Anisotropic two-photon Rabi model with a Stark term: which of two sectors lies lower

A doublet (σz = ±1, σ₊ = σ₋† = |↑⟩⟨↓|) couples to an untruncated oscillator a. In units of a's quantum,
H = a†a + 2.5σz − 0.1σz a†a + 0.6(a²σ₊ + a†²σ₋) + 0.2(a†²σ₊ + a²σ₋).
E₁ is the lowest energy among the states that H connects to |0,↓⟩ (no quanta), and E₂ the same for |1,↓⟩. Enclose E₂ − E₁.

Bounds are rounded outwards (lower ones down, upper ones up), and pivots are rounded down. Gaps come from the printed numbers.

First sector. a²σ₊ annihilates |0,↓⟩, and a†²σ₊ and a†²σ₋ alternately generate |0,↓⟩, |2,↑⟩, |4,↓⟩, |6,↑⟩, |8,↓⟩, …. In this chain d(n) = ⟨n|H|n⟩ and β(n) = ⟨n−1|H|n⟩², counting sites from 0.
|4j,↓⟩: d(2j) = 4j − 2.5 + 0.1(4j) = 4.4j − 2.5, β(2j) = 0.36(4j)(4j−1).
|4j+2,↑⟩: d(2j+1) = (4j+2) + 2.5 − 0.1(4j+2) = 3.6j + 4.3, β(2j+1) = 0.04(4j+2)(4j+1).
Thus d = −2.5, 4.3, 1.9, 7.9, 6.3, 11.5, 10.7, 15.1, … and β = 0, 0.08, 4.32, 1.2, 20.16, 3.6, 47.52, 7.28, ….

Second sector. a²σ₊ annihilates |1,↓⟩, and a†²σ₊ and a†²σ₋ alternately generate |1,↓⟩, |3,↑⟩, |5,↓⟩, |7,↑⟩, |9,↓⟩, ….
|4j+1,↓⟩: d(2j) = (4j+1) − 2.5 + 0.1(4j+1) = 4.4j − 1.4, β(2j) = 0.36(4j+1)(4j).
|4j+3,↑⟩: d(2j+1) = (4j+3) + 2.5 − 0.1(4j+3) = 3.6j + 5.2, β(2j+1) = 0.04(4j+3)(4j+2).
Thus d = −1.4, 5.2, 3, 8.8, 7.4, 12.4, 11.8, 16, … and β = 0, 0.24, 7.2, 1.68, 25.92, 4.4, 56.16, 8.4, ….

In the first sector, ψ = (50, −2, 1) has Σψ² = 2505 and Σdψ² = −6250 + 17.2 + 1.9 = −6230.9, and the links subtract 2(100√0.08 + 2√4.32) ≥ 64.8, so ⟨H⟩ ≤ (−6230.9 − 64.8)/2505 ≤ −2.513. For any weight q > 0, a link can lower the energy by at most qψ(n)² + (β/q)ψ(n−1)², by a completed square. So H ≥ diag R, with R(n) = d(n) − q(n) − β(n+1)/q(n+1) and q(0) = 0. In the second sector, q(2j) = 0.75(4j+1) and q(2j+1) = 0.4(4j+3) give, for n ≥ 1,
R(2j) = 4.4j − 1.4 − 0.75(4j+1) − 0.1(4j+2) = j − 2.35,
R(2j+1) = 3.6j + 5.2 − 0.4(4j+3) − 0.48(4j+4) = 0.08j + 2.08.
Beyond site 3, R(n) ≥ R(4) = −0.35 ≥ x = −1.45, so there the pivots of H − x, eliminated inwards by p(n) = d(n) − x − β(n+1)/p(n+1), are at least q(n). From q(4) = 6.75, rounding down:
p(3): 10.25 − 25.92/6.75 → 6.41
p(2): 4.45 − 1.68/6.41 → 4.187
p(1): 6.65 − 7.2/4.187 → 4.93
p(0): 0.05 − 0.24/4.93 → 0.001
All are positive, so E₂ ≥ −1.45 > −2.513 ≥ E₁.

Conversely, for E₂, ψ = (20, −2, 1) has Σψ² = 405 and Σdψ² = −560 + 20.8 + 3 = −536.2, and the links subtract 2(40√0.24 + 2√7.2) ≥ 49.92, so ⟨H⟩ ≤ (−536.2 − 49.92)/405 ≤ −1.447. For E₁, q(2j) = 4j and q(2j+1) = 0.5(4j+2) give
R(2j) = 4.4j − 2.5 − 4j − 0.08(4j+1) = 0.08j − 2.58,
R(2j+1) = 3.6j + 4.3 − 0.5(4j+2) − 0.36(4j+3) = 0.16j + 2.22.
Beyond site 3, R(n) ≥ R(4) = −2.42 ≥ x = −2.515, and from q(4) = 8:
p(3): 10.415 − 20.16/8 → 7.895
p(2): 4.415 − 1.2/7.895 → 4.263
p(1): 6.815 − 4.32/4.263 → 5.801
p(0): 0.015 − 0.08/5.801 → 0.001
Hence 1.063 ≤ E₂ − E₁ ≤ −1.447 + 2.515 = 1.068.

With more digits, and the two gaps' sum relative to the splitting of about 1.07:
last site kept | E₁ | E₂ | both gaps/splitting | decided | time
1 | [−2.5140, −2.5117] | [−1.451, −1.436] | 0.016 | yes | 6 ms
2 | [−2.51395, −2.51371] | [−1.4503, −1.4477] | 0.0027 | yes | 7 ms
3 | [−2.513793, −2.513772] | [−1.44870, −1.44831] | 3.8e-4 | yes | 5 ms
4 | [−2.5137925, −2.5137903] | [−1.448612, −1.448563] | 4.8e-5 | yes | 6 ms
So 1.065178 ≤ E₂ − E₁ ≤ 1.065230 from the last row, against 1.1 without the coupling. The last row's upper states have ⟨a†a⟩ ≈ 0.00707 and ⟨σz⟩ ≈ −0.995, against ⟨a†a⟩ ≈ 1.04 and ⟨σz⟩ ≈ −0.980 (uncertified).

With the couplings scaled by λ:
λ | E₂ − E₁
0.25 | [1.098, 1.099]
0.5 | [1.093, 1.094]
0.75 | [1.083, 1.084]
1 | [1.065, 1.066]